N-representability conditions along a potential curve: starting from 4 electrons in 6 orbitals of the molecule [BeH][AlH2] with its Be–Al bond stretched to 2.60 Å

We compare three geometries.
A. The molecule AlBeH₃ (SMILES [BeH][AlH2]), with its Be–Al bond stretched from 2.29 to 2.60 Å. Its heavy atoms lie in the xy plane. Bond lengths in Å: Al–H4 1.59.
B. The molecule AlBeH₃, with its Be–Al bond stretched from 2.29 to 3.60 Å. Its heavy atoms lie in the xy plane. Bond lengths in Å: Al–H4 1.59.
C. The molecule AlBeH₃, with its Be–Al bond stretched from 2.29 to 4.20 Å. Its heavy atoms lie in the xy plane. Bond lengths in Å: Al–H4 1.59.

We keep 4 electrons in 6 localized RHF/6-31G orbitals, and freeze the other 16. Filled in the mean field: 1 = σ(Al–H4), 2 = σ(Be–Al). Empty: 3 = p(Al), 4 = pz(Be), 5 = σ*(Be–Al), 6 = σ*(Al–H4).

H = Σ h_pq E_pq + ½ Σ (pq|rs)(E_pq E_rs − δ_qr E_ps), where E_pq = a_p†a_q + b_p†b_q, and a and b annihilate up and down electrons. Our bounds are for this finite model, defined by these rounded integrals, with h_pq = h_qp, (pq|rs) = (qp|rs) = (rs|pq) and all others zero. Repulsion integrals under 10 were replaced by their mean field. All energies are in millihartree. H leaves out the nuclear repulsion and the frozen electrons' energy, which change with the geometry, so only the gaps can be compared between geometries. Each integral is given at A/B/C.
h11 = −1423/−1384/−1367, h22 = −1206/−1004/−932, h33 = −970/−916/−894, h44 = −730/−604/−549, h55 = −827/−845/−820, h66 = −843/−798/−779, h12 = −55/−65/−74, h14 = −13/0/0, h15 = 22/−6/−19, h16 = 51/59/62, h25 = 81/112/120, h26 = −67/−58/−68, h35 = −16/−12/−10, h36 = 13/11/9, h46 = 54/24/14, h56 = 78/82/79
(11|11) = 529/526/524, (11|22) = 218/196/189, (11|33) = 277/275/274, (11|44) = 146/118/105, (11|55) = 233/206/194, (11|66) = 458/451/448, (22|22) = 393/315/286, (22|33) = 263/234/223, (22|44) = 290/243/222, (22|55) = 358/307/283, (22|66) = 240/215/206, (33|33) = 318/314/313, (33|44) = 170/135/119, (33|55) = 261/230/214, (33|66) = 282/278/277, (44|44) = 373/367/365, (44|55) = 287/263/252, (44|66) = 159/127/112, (55|55) = 352/320/301, (55|66) = 247/219/206, (66|66) = 434/425/421
(13|13) = 19/19/19, (15|15) = 12/13/14, (16|16) = 116/114/113, (23|23) = 25/24/24, (24|24) = 29/22/20, (25|25) = 78/89/95, (26|26) = 16/15/15, (35|35) = 18/16/15, (36|36) = 22/21/21, (45|45) = 24/25/24, (56|56) = 14/14/15
(11|12) = 0/12/17, (11|14) = 13/0/0, (11|15) = 16/33/40, (11|16) = −112/−108/−107, (11|25) = −47/−56/−60, (11|26) = 34/34/34, (11|56) = −20/−35/−40, (22|15) = −24/−21/−18, (22|16) = 30/24/22, (22|25) = 13/0/0, (33|12) = 11/16/18, (33|16) = 28/27/27, (33|25) = −50/−64/−70, (44|12) = 0/0/−12, (44|15) = −19/−20/−21, (44|16) = 15/0/0, (44|25) = 72/82/88, (55|15) = −19/−19/−18, (55|16) = 26/20/17, (55|25) = 17/18/21, (66|12) = 0/0/14, (66|15) = 10/24/30, (66|16) = −93/−89/−88, (66|25) = −48/−60/−65, (66|26) = 23/22/21, (66|56) = −14/−24/−29
(12|16) = 0/10/0, (12|25) = −10/−14/−16, (13|23) = 12/13/13, (13|36) = 19/18/18, (15|16) = −14/−22/−24, (16|25) = 0/0/−10, (16|56) = 0/15/18, (23|35) = −19/−19/−18, (23|36) = 12/11/11, (24|45) = 25/23/21, (26|56) = −12/−13/−13

We want one set of conditions that bounds the energy E of the lowest singlet well at all three geometries. Which are needed where? The variational 2-RDM (two-electron reduced density matrix) lower bound, or bootstrap, is a semidefinite program. Its unknowns are the one- and two-body moments (expectation values), and it minimizes ⟨H⟩ under conditions that the true state meets. The moments that it finds, the minimizer, need not be those of any state. They can be taken real, and averaged over spin rotations. We start with the sum rules ⟨N⟩ = 4, ⟨E_pq N⟩ = 4⟨E_pq⟩ and ⟨S²⟩ = 0, and with ⟨O†O⟩ ≥ 0 for every O that removes two electrons (the P condition), adds two (Q) or moves one (G). At each step we try further conditions, going on to larger ones, up to a limit, if none gains much. We shortlist them by their results, and from that list keep the cheapest that lowers the largest gap at least half as much as the best.

For orbital 1, say, α1 = a1†a1, β1 = b1†b1, α1′ = 1 − α1, n1 = E11, m1 = 2 − n1, and d1 projects on double occupation. Numbers are computed in floating point unless they are called proved. Proved bounds are rounded outwards. Unproved energies and gains can be off by 1 in their last digit, as we round them so that they add up. Working uses the printed numbers, an expectation value given without working uses the unrounded moments, and a 0 may be a small number rounded.

The upper bounds come from trial states. Their main configurations are given as the number of electrons in each orbital, with their weights rounded down.
At A, the lowest singlet eigenvector is at −3488.045, with 220000 97.2%, 020002 1.0%, 200020 1.0%, 200200 0.17%, 202000 0.12%, 112000 0.09%.
At B, the lowest singlet eigenvector is at −3190.040, with 220000 91.9%, 200020 5.9%, 020002 1.0%, 020011 0.18%, 110020 0.18%, 112000 0.14%.
At C, the lowest singlet eigenvector is at −3084.466, with 220000 85.0%, 200020 12.1%, 020002 0.90%, 110020 0.57%, 020011 0.22%, 210010 0.16%.

Step 1. P, Q and G leave gaps of 1.045, 1.558 and 1.882.

We look at A. We show a few of the moments, rounded, in units of 10⁻⁴. We mostly pick ones that differ a lot from the trial state's, or that a test below depends on.
moment | meaning | trial state | minimizer
m1m2 | holes in σ(Al–H4) times holes in σ(Be–Al) | 21 | 241
m1n3 | holes in σ(Al–H4) times electrons in p(Al) | 37 | 161
m2n6 | holes in σ(Be–Al) times electrons in σ*(Al–H4) | 16 | 167
n3n6 | electrons in p(Al) times electrons in σ*(Al–H4) | 2 | 91
E21² | a pair from σ(Al–H4) to σ(Be–Al) | 61 | 108
E32² | a pair from σ(Be–Al) to p(Al) | −699 | −822
E31E32 | electrons from σ(Al–H4) to p(Al) and from σ(Be–Al) to p(Al) | −432 | −607
Against the trial state, the minimizer changes the terms of H that move no electrons by +1.98. Among the others, it saves most on moving two electrons from σ(Al–H4) and σ(Be–Al) to p(Al) (−0.42), then a pair from σ(Be–Al) to p(Al) (−0.31), then a pair from σ(Al–H4) to σ*(Al–H4) (−0.30).
With K = n3 + n4 + n5 + n6 electrons excited, ⟨K(K − 1)⟩/⟨K⟩ would be 1 for double excitations alone. It is 1.03 in the trial state and 1.72 in the minimizer, whose excitations come in larger bunches.

To find the numbered tests, we scan thousands of simple inequalities at the minimizer, and pick a few that it breaks, favouring short ones with a large estimated gain.

Erdahl's T2 condition is ⟨O†O + OO†⟩ ≥ 0 for any sum O of products of a creator followed by two annihilators. The three-body terms cancel.
(1) This tests the amplitude for moving a pair from σ(Al–H4) to σ(Be–Al) with the T2 operators u = b2†a1a6, v = b6†a1a6 and w = b1†a2a6, writing (u,v) for ⟨u†v + vu†⟩.
(u,u) = ⟨α1β2′α6 + α1′β2α6′⟩ = ⟨α1′ − α1′β2′ − α1′α6 + β2′α6⟩ = 146 − 65 − 123 + 41 = −1, which is already impossible
(v,v) = ⟨α1α6β6′ + α1′α6′β6⟩ = ⟨α6 − α1′α6 + α1′β6 − α6β6⟩ = 124 − 123 + 123 − 117 = 7
(w,w) = ⟨β1′α2α6 + β1α2′α6′⟩ = ⟨α2′ − β1′α2′ + β1′α6 − α2′α6⟩ = 158 − 65 + 123 − 43 = 173
(u,v) = ⟨b6†b2α1′ − b6†b2α6⟩ = 10 − (−1) = 11
(u,w) = ⟨−a2†b2†b1a1⟩ = −54
(v,w) = ⟨−a2†b6†b1a1⟩ = −2
For O = 4u − 2v + w, (O,O) = 16(−1) + 4(7) + 173 − 16(11) + 8(−54) − 4(−2) = −415, which is impossible. The trial state gives 186. Mixing in 415/601 ≈ 69% of the trial state would repair it, so alone it can close at most that much of the gap.

We look at B.
moment | meaning | trial state | minimizer
m1m2 | holes in σ(Al–H4) times holes in σ(Be–Al) | 73 | 346
m1n3 | holes in σ(Al–H4) times electrons in p(Al) | 50 | 243
E21² | a pair from σ(Al–H4) to σ(Be–Al) | 131 | 243
E32² | a pair from σ(Be–Al) to p(Al) | −711 | −984
E31E32 | electrons from σ(Al–H4) to p(Al) and from σ(Be–Al) to p(Al) | −530 | −779
Against the trial state, the minimizer changes the terms of H that move no electrons by +2.89. Among the others, it saves most on moving a pair from σ(Be–Al) to p(Al) (−0.65), then two electrons from σ(Al–H4) and σ(Be–Al) to p(Al) (−0.65), then an electron from σ(Al–H4) to σ(Be–Al) (−0.56).
⟨K(K − 1)⟩/⟨K⟩ is 1.33, against 1.04 in the trial state.

(2) This tests the amplitude for moving a pair from σ(Al–H4) to σ(Be–Al) with the T2 operators u = b2†a1a6 and v = b1†a2a6.
(u,u) = ⟨α1β2′α6 + α1′β2α6′⟩ = ⟨α1′ − α1′β2′ − α1′α6 + β2′α6⟩ = 178 − 97 − 129 + 49 = 1
(v,v) = ⟨β1′α2α6 + β1α2′α6′⟩ = ⟨α2′ − β1′α2′ + β1′α6 − α2′α6⟩ = 692 − 97 + 130 − 55 = 670
(u,v) = ⟨−a2†b2†b1a1⟩ = −122
For O = 6u + v, (O,O) = 36(1) + 670 + 12(−122) = −758, which is impossible. The trial state gives 635.

We look at C.
moment | meaning | trial state | minimizer
m1m2 | holes in σ(Al–H4) times holes in σ(Be–Al) | 150 | 438
m1n3 | holes in σ(Al–H4) times electrons in p(Al) | 56 | 287
E21² | a pair from σ(Al–H4) to σ(Be–Al) | 208 | 364
E32² | a pair from σ(Be–Al) to p(Al) | −645 | −953
E31E32 | electrons from σ(Al–H4) to p(Al) and from σ(Be–Al) to p(Al) | −539 | −833
Against the trial state, the minimizer changes the terms of H that move no electrons by +3.27. Among the others, it saves most on moving two electrons from σ(Al–H4) and σ(Be–Al) to p(Al) (−0.77), then a pair from σ(Be–Al) to p(Al) (−0.74), then an electron from σ(Al–H4) to σ(Be–Al) (−0.66).
⟨K(K − 1)⟩/⟨K⟩ is 1.21, against 1.04 in the trial state.

T1 is like T2, but for products of three annihilators.
(3) This tests the amplitude for moving a pair from σ(Al–H4) to σ*(Al–H4) with the T1 operators u = a1b1a3, v = a2b2a3 and w = a3a6b6.
(u,u) = ⟨α1β1α3 + α1′β1′α3′⟩ = ⟨α3 + α1′β1′ − α1′α3 − β1′α3⟩ = 88 + 164 − 71 − 73 = 108
(v,v) = ⟨α2β2α3 + α2′β2′α3′⟩ = ⟨α3 + α2′β2′ − α2′α3 − β2′α3⟩ = 88 + 1275 − 85 − 73 = 1205
(w,w) = ⟨α3α6β6 + α3′α6′β6′⟩ = ⟨1 − α3 − α6 − β6 + α3α6 + α3β6 + α6β6⟩ = 10000 − 88 − 135 − 135 + 36 + 34 + 113 = 9825
(u,v) = ⟨a2†b2†b1a1⟩ = 182
(u,w) = ⟨a6†b6†b1a1⟩ = −1028
(v,w) = ⟨a6†b6†b2a2⟩ = −162
For O = 10u − v + w, (O,O) = 100(108) + 1205 + 9825 − 20(182) + 20(−1028) − 2(−162) = −2046, which is impossible. The trial state gives 3851. So alone it can close at most 2046/5897 ≈ 35% of the gap.

(4) This tests the amplitude for moving a pair from σ(Al–H4) to σ(Be–Al) with the T2 operators u = b2†a1a6, v = b2†a1a2 and w = b1†a2a6.
(u,u) = ⟨α1β2′α6 + α1′β2α6′⟩ = ⟨α1′ − α1′β2′ − α1′α6 + β2′α6⟩ = 213 − 130 − 130 + 54 = 7
(v,v) = ⟨α1α2β2′ + α1′α2′β2⟩ = ⟨β2′ + α1′α2′ − α1′β2′ − α2′β2′⟩ = 1343 + 89 − 130 − 1275 = 27
(w,w) = ⟨β1′α2α6 + β1α2′α6′⟩ = ⟨α2′ − β1′α2′ + β1′α6 − α2′α6⟩ = 1343 − 130 + 130 − 63 = 1280
(u,v) = ⟨−a6†a2α1′ + a6†a2β2′⟩ = −18 + 6 = −12
(u,w) = ⟨−a2†b2†b1a1⟩ = −182
(v,w) = ⟨a6†b2†b1a1⟩ = −16
For O = 7u + 2v + w, (O,O) = 49(7) + 4(27) + 1280 + 28(−12) + 14(−182) + 4(−16) = −1217, which is impossible. The trial state gives 1182.

Braces limit O to some orbitals. Three sets in braces give the orbitals for each of O's three factors. Doublet or quartet limits O to that spin. We can ask that a few orbitals have a positive reduced density matrix, with only the electron numbers and spins that the other orbitals can complete. Its higher moments are new unknowns, shared with any other condition on those orbitals.
A condition's cost is its number of Lagrange multipliers: one for an equation or inequality, and r(r + 1)/2 for each spin block with r rows, which makes 2034 for P, Q and G. Its gain is the rise in the bound when we add it and solve again.
To search for good orbitals for a type of condition, we estimate the gains of many choices at one geometry, solve with up to three of the most promising, and list the best at that geometry. Other candidates may just take the orbitals of a numbered test. In all we solve with 11 conditions, and list 9.
condition | cost | gain at A | gain at B | gain at C | largest gap
(1) alone | 1 | 0.263 | 0.154 | 0.013 | 1.869
(3) alone | 1 | 0.062 | 0.049 | 0.044 | 1.838
(4) with any coefficients | 6 | 0.240 | 0.231 | 0.110 | 1.772
density matrix of {1,2,6} | 91 | 0.547 | 0.626 | 0.542 | 1.340
density matrix of {1,2,3} | 91 | 0.419 | 0.651 | 0.650 | 1.232
(1) for every choice of orbitals | 120 | 0.263 | 0.154 | 0.013 | 1.869
density matrices of {1,2,5} and {1,2,6} | 182 | 0.632 | 0.833 | 0.823 | 1.059
T2 on {1,2,5}†{1,2}{1,6} | 276 | 0.346 | 0.472 | 0.481 | 1.401
quartet T2 on {1,2,5,6} | 300 | 0.610 | 1.072 | 1.233 | 0.649
We keep the density matrix of {1,2,3}, and the gaps become 0.626, 0.907 and 1.232.

Step 2. The largest gap is at C. The unit is now 10⁻⁵.
moment | meaning | trial state | minimizer
d3 | p(Al) doubly occupied | 341 | 566
n3 | electrons in p(Al) | 777 | 1430
m1m2 | holes in σ(Al–H4) times holes in σ(Be–Al) | 1497 | 3345
E21 | an electron from σ(Al–H4) to σ(Be–Al) | 4100 | 4632
E32E53 | electrons from σ(Be–Al) to p(Al) and from p(Al) to σ*(Be–Al) | −21 | 315

(5) This tests the amplitude for moving an electron from σ(Be–Al) to σ*(Be–Al) with the T2 operators u = b3†a2a3, v = b3†a3a5 and w = b3†a1a3.
(u,u) = ⟨α2α3β3′ + α2′α3′β3⟩ = ⟨α3 − α2′α3 + α2′β3 − α3β3⟩ = 715 − 578 + 477 − 566 = 48
(v,v) = ⟨α3β3′α5 + α3′β3α5′⟩ = ⟨β3 − α3β3 + α3α5 − β3α5⟩ = 715 − 566 + 112 − 185 = 76
(w,w) = ⟨α1α3β3′ + α1′α3′β3⟩ = ⟨α3 − α1′α3 + α1′β3 − α3β3⟩ = 715 − 416 + 414 − 566 = 147
(u,v) = ⟨−a5†a2α3 + a5†a2β3⟩ = −(−15) + 127 = 142
(u,w) = ⟨a2†a1α3 − a2†a1β3⟩ = −137 − (−173) = 36
(v,w) = ⟨−a5†a1α3 + a5†a1β3⟩ = −(−73) + (−108) = −35
For O = 2u − 2v − w, (O,O) = 4(48) + 4(76) + 147 − 8(142) − 4(36) + 4(−35) = −777, which is impossible. The trial state gives 83.

We solve with 14 conditions, and list 7.
condition | cost | gain at A | gain at B | gain at C | largest gap
T2 on {3}†{3}{1,2,5} | 27 | 0.000 | 0.015 | 0.076 | 1.156
density matrix of {1,2,6} | 91 | 0.274 | 0.278 | 0.314 | 0.918
density matrices of {1,2,6} and {2,3,5} | 182 | 0.288 | 0.306 | 0.374 | 0.858
T2 on {1,2,6}†{6}{1,2,5,6} | 276 | 0.101 | 0.145 | 0.214 | 1.018
doublet T1 on {1,2}{1,3,6}{1,5,6} | 300 | 0.103 | 0.136 | 0.179 | 1.053
quartet T2 on {1,2,5,6} | 300 | 0.293 | 0.560 | 0.762 | 0.470
doublet T1 on {2,6}{1,2,6}{1,3,5,6} | 300 | 0.121 | 0.172 | 0.246 | 0.986
We keep quartet T2 on {1,2,5,6}, and the gaps become 0.333, 0.347 and 0.470.

Step 3. The largest gap is at C.
moment | meaning | trial state | minimizer
d3 | p(Al) doubly occupied | 341 | 430
n3 | electrons in p(Al) | 777 | 1107
m1n3 | holes in σ(Al–H4) times electrons in p(Al) | 565 | 1180
E21 | an electron from σ(Al–H4) to σ(Be–Al) | 4100 | 4275
E32E53 | electrons from σ(Be–Al) to p(Al) and from p(Al) to σ*(Be–Al) | −21 | 129

(6) This tests the amplitude for moving an electron from σ(Be–Al) to σ*(Be–Al) with the T2 operators u = b3†a2a3, v = b3†a3a5 and w = b5†a2a3.
(u,u) = ⟨α2α3β3′ + α2′α3′β3⟩ = ⟨α3 − α2′α3 + α2′β3 − α3β3⟩ = 554 − 397 + 350 − 430 = 77
(v,v) = ⟨α3β3′α5 + α3′β3α5′⟩ = ⟨β3 − α3β3 + α3α5 − β3α5⟩ = 554 − 430 + 64 − 139 = 49
(w,w) = ⟨α2α3β5′ + α2′α3′β5⟩ = ⟨α3 − α2′α3 + α2′β5 − α3β5⟩ = 554 − 397 + 12769 − 139 = 12787
(u,v) = ⟨−a5†a2α3 + a5†a2β3⟩ = −16 + 96 = 80
(u,w) = ⟨b5†b3α2′ − b5†b3α3⟩ = 1072 − 83 = 989
(v,w) = ⟨a5†b5†b3a2⟩ = 445
For O = 19u − 13v − w, (O,O) = 361(77) + 169(49) + 12787 − 494(80) − 38(989) + 26(445) = −16667, which is impossible. The trial state gives 1874.

T2′ extends T2 by letting each of its two squares add its own single annihilators, on any of the same orbitals, to O.
We solve with 25 conditions, and list 12. From a long list like this one we also drop some at random, but never the best of all at that geometry.
condition | cost | gain at A | gain at B | gain at C | largest gap
(6) alone | 1 | 0.000 | 0.010 | 0.024 | 0.446
T1 on {1,2,3} | 37 | 0.000 | 0.000 | 0.000 | 0.470
T2 on {3,5}†{3}{1,2,5} | 99 | 0.001 | 0.013 | 0.039 | 0.431
(6) for every choice of orbitals | 120 | 0.000 | 0.010 | 0.024 | 0.446
density matrices of {1,2,6} and {1,4,6} | 182 | 0.102 | 0.031 | 0.033 | 0.437
T1 on {1,3,5,6} | 220 | 0.004 | 0.009 | 0.037 | 0.433
quartet T2 on {2,3,5,6}†{1,3,5}{2,3,5} | 300 | 0.008 | 0.022 | 0.056 | 0.414
T2′ on {2,3,5} | 606 | 0.002 | 0.014 | 0.036 | 0.434
quartet T2 on {3,4,5,6}†{1,3,5,6}{2,3,5,6} | 820 | 0.020 | 0.031 | 0.084 | 0.386
T1 on {1,2,3,5,6} | 875 | 0.054 | 0.068 | 0.174 | 0.296
density matrices of {1,2,5,6} and {2,3,5,6} | 1014 | 0.208 | 0.277 | 0.399 | 0.125
T2 on {3,4,5}†{1,2,5}{2,3,6} | 1626 | 0.003 | 0.018 | 0.059 | 0.411
We keep T1 on {1,2,3,5,6}, and the gaps become 0.279, 0.279 and 0.296.

Step 4. The largest gap is at C. The unit is now 10⁻⁴.
moment | meaning | trial state | minimizer
d3 | p(Al) doubly occupied | 34 | 39
n3 | electrons in p(Al) | 78 | 92
m1n4 | holes in σ(Al–H4) times electrons in pz(Be) | 1 | 17
E53 | an electron from p(Al) to σ*(Be–Al) | 144 | 171
E32² | a pair from σ(Be–Al) to p(Al) | −645 | −722

(7) This tests the amplitude for moving an electron from σ(Be–Al) to σ*(Be–Al) with the T2 operators u = b3†a2a3, v = b3†a3a5 and w = b5†a3a5.
(u,u) = ⟨α2α3β3′ + α2′α3′β3⟩ = ⟨α3 − α2′α3 + α2′β3 − α3β3⟩ = 46 − 33 + 31 − 39 = 5
(v,v) = ⟨α3β3′α5 + α3′β3α5′⟩ = ⟨β3 − α3β3 + α3α5 − β3α5⟩ = 46 − 39 + 4 − 9 = 2
(w,w) = ⟨α3α5β5′ + α3′α5′β5⟩ = ⟨β5 + α3α5 − α3β5 − α5β5⟩ = 1329 + 4 − 9 − 1293 = 31
(u,v) = ⟨−a5†a2α3 + a5†a2β3⟩ = −2 + 6 = 4
(u,w) = ⟨a5†b3†b5a2⟩ = −7
(v,w) = ⟨b5†b3 − b5†b3α3 − b5†b3α5⟩ = 86 − 7 − 80 = −1
For O = 5u − 5v + w, (O,O) = 25(5) + 25(2) + 31 − 50(4) + 10(−7) − 10(−1) = −54, which is impossible. The trial state gives 16.9. So alone it can close at most 54/70.9 ≈ 76% of the gap.

We solve with 14 conditions, and list 8.
condition | cost | gain at A | gain at B | gain at C | largest gap
(7) alone | 1 | 0.000 | 0.003 | 0.006 | 0.290
T1 on {1,2,3,4} | 220 | 0.000 | 0.000 | 0.000 | 0.296
T2 on {2,3,5} | 423 | 0.003 | 0.011 | 0.017 | 0.279
quartet T2 on {1,2,3,5,6}†{1,5,6}{2,5,6} | 465 | 0.013 | 0.015 | 0.020 | 0.276
density matrices of {1,2,5,6} and {1,4,5,6} | 1014 | 0.175 | 0.164 | 0.179 | 0.117
density matrices of {1,2,3,5} and {1,2,5,6} | 1014 | 0.185 | 0.229 | 0.257 | 0.094
T2 on {3,5,6}†{1,2,5}{2,3,5} | 1074 | 0.005 | 0.014 | 0.022 | 0.274
doublet T1 on {2,4,5}{1,2,3,4,5}{1,3,4,5,6} | 1770 | 0.044 | 0.026 | 0.017 | 0.279
We keep the density matrices of {1,2,3,5} and {1,2,5,6}, and the gaps become 0.094, 0.050 and 0.039.

The non-parallelity error, the largest gap less the smallest, has gone from 0.837 to 0.055. For comparison, P, Q and G would leave 0.304, 0.387 and 0.499 with all of T1 at a cost of 2695, or 0.008, 0.013 and 0.014 with all of T2′ at a cost of 30201.

For the conditions that we kept, the Lagrange multipliers write H as a constant plus terms with nonnegative expectation values (a sum-of-squares certificate, too long to print). Rounding them and the trial states, checking in exact arithmetic and rounding the result outwards proves −3488.139 ≤ E(A) ≤ −3488.045, −3190.090 ≤ E(B) ≤ −3190.039 and −3084.505 ≤ E(C) ≤ −3084.465.
Evaluating the certificate in the trial state shows where the remaining gap at A is, rounded so as to add up: 0.015 in P, 0.021 in Q, 0.024 in G, 0.013 in T1 on {1,2,3,5,6} and 0.021 in the density matrices of {1,2,3,5} and {1,2,5,6}. The other conditions have under 0.001 each.